Contact forces on a line: energy bounds for AAABBB with masses 1 : 4

Particles on a continuous line, at zero total momentum, have H = Σpᵢ²/2mᵢ − Σgᵢⱼ δ(xᵢ − xⱼ), with ħ = 1, masses m_A = 1 and m_B = 4, and couplings g_AA = 2, g_AB = 2 and g_BB = −1. Like particles are bosons. Bound the bottom E of the spectrum of AAABBB, and test its stability.

Bounds given as decimals are rounded outwards (lower ones down, upper ones up), and decimal values of ε down. Percentages come from the printed numbers.

Pairs. If the kinetic energy is shared out as Σaᵢⱼpᵢⱼ², with pᵢⱼ conjugate to xᵢ − xⱼ, each attractive pair contributes at least −g²/4a. With μ the reduced mass, the naive a = 1/(10μ) drops the pairs' overall motion, and Hall and Post's a = (mᵢ + mⱼ)/(2μΣm) does not. Their optimized version also mixes spectators' momenta into each pᵢⱼ (particles are numbered alphabetically). Percentages are gaps to the best upper bound, relative to its size.
The attractive pairs AA and AB get a = (1/5, 1/8) and E ≥ 3 × (−5) + 9 × (−8) = −87 (198%), or a = (2/15, 5/24) and E ≥ 3 × (−15/2) + 9 × (−24/5) = −657/10 (125%). With p₁₂ = (p₁ − p₂)/2 and p₁₄ = (p₁ − p₄)/2 − (13/102)(p₂ + p₃) − (3/34)(p₅ + p₆), the shares can be a = (0.2803, 0.2453), rounded down, and E ≥ −47.40 (62%).

Orderings. Cut space into the orderings of the particles, and split each contact's g into shares y and y′ for the two orderings that meet there. In one ordering, give the particles numbers u that step up by y from left to right. Completing the squares |∂ᵢΨ + 2mᵢuᵢΨ|², with Σmu shifted to 0, absorbs those shares and leaves the energy ε = −2[Σmu² − (Σmu)²/Σm], so E ≥ min ε. One choice is y = g/2. Another is Barta's, 2mᵢuᵢ = −∂ᵢ ln ψ for ψ = exp(−Σκᵢⱼ|xᵢ − xⱼ|) with κ = μg, and then ε is ψ's local energy. Mirror images are counted together.
Here κ = 1 (AA), 8/5 (AB) and −2 (BB).
ordering | ε for y = g/2 | 2mu from ψ | its ε
AAABBB | −94/5 | −34/5, −24/5, −14/5, 44/5, 24/5, 4/5 | −256/5
AABABB | −214/5 | −34/5, −24/5, 28/5, 2/5, 24/5, 4/5 | −208/5
AABBAB | −151/5 | −34/5, −24/5, 28/5, 8/5, 18/5, 4/5 | −1136/25
AABBBA | −46/5 | −34/5, −24/5, 28/5, 8/5, −12/5, 34/5 | −1568/25
ABAABB | −286/5 | −34/5, 12/5, −8/5, 2/5, 24/5, 4/5 | −704/25
ABABAB | −424/5 | −34/5, 12/5, −8/5, 8/5, 18/5, 4/5 | −32
ABABBA | −151/5 | −34/5, 12/5, −8/5, 8/5, −12/5, 34/5 | −1232/25
ABBAAB | −241/5 | −34/5, 12/5, −8/5, 8/5, 18/5, 4/5 | −32
BAAABB | −406/5 | −4/5, −18/5, −8/5, 2/5, 24/5, 4/5 | −272/25
BAABAB | −556/5 | −4/5, −18/5, −8/5, 8/5, 18/5, 4/5 | −368/25
Halving is limited by BAABAB, where u = (0, 1, 2, 3, 4, 5) and E ≥ −2[157 − 39²/15] = −556/5 (281%). Barta's choice is limited by AABBBA, and gives E ≥ −1568/25 (115%).

Best shares. Maximizing min ε, with y + y′ ≥ g at each contact, is a convex problem, whose solution is rounded here. The last column compares its multipliers with the orderings' probabilities in the best one-term trial state, each rounded so that they add up to 1.
ordering | y | ε | probability
AAABBB | 1, 1, 1.74, −0.5, −0.43 | −32.06 | 0.090 / 0.060
AABABB | 1, 2.02, 0.26, 0.53, −0.5 | −32.18 | 0.101 / 0.081
AABBAB | 1, 2.19, −0.5, 1.47, −0.57 | −32.03 | 0.110 / 0.096
AABBBA | 1, 2.19, −0.5, −0.5, 2.57 | −32.05 | 0.143 / 0.086
ABAABB | 2.36, −0.02, 1, 0.64, −0.5 | −31.91 | 0.090 / 0.098
ABABAB | 2.47, −0.19, 0.85, 1.36, −0.6 | −32.19 | 0.104 / 0.117
ABABBA | 2.46, −0.19, 1, −0.5, 2.6 | −32.14 | 0.145 / 0.105
ABBAAB | 2.57, −0.5, 1.15, 1, −0.46 | −32.01 | 0.098 / 0.117
BAAABB | −0.36, 1, 1, 0.74, −0.5 | −32.12 | 0.054 / 0.110
BAABAB | −0.47, 1, 1, 1.26, −0.57 | −32.25 | 0.065 / 0.130
So E ≥ −32.25, and with six decimals in y, E ≥ −32.09 (10%, 0.09 s).

Upper bounds. The state exp(−Σ c × gap between neighbours) is continuous if each rate c depends only on the two groups that the gap separates, and an ordering then has weight Π1/c, as does its mirror image.
Barta's ψ has c = 34/5 (A|AABBB), 4/5 (B|AAABB), 58/5 (AA|ABBB), 22/5 (AB|AABB), 28/5 (BB|AAAB), 72/5 (AAA|BBB) and 6 (AAB|ABB), and the weighted mean of its ε gives E ≤ −17.35. Rates (5.9, 5.3, 10, 8.2, 9.7, 13, 9.7) give −28.52, and a sum of six such terms gives −29.17 (2.9 s).

Result. The same method bounds the fragments, whose energies are the break-up thresholds. For the whole cluster, −32.09 ≤ E ≤ −29.17. The thresholds obey E(AAABB) ≥ −22.72, E(AABBB) ≥ −15.69, E(AAAB) + E(BB) ≥ −13.04 and E(AABB) + E(AB) ≥ −12.35, and the rest are no lower than the last, so AAABBB is stable by at least 6.4.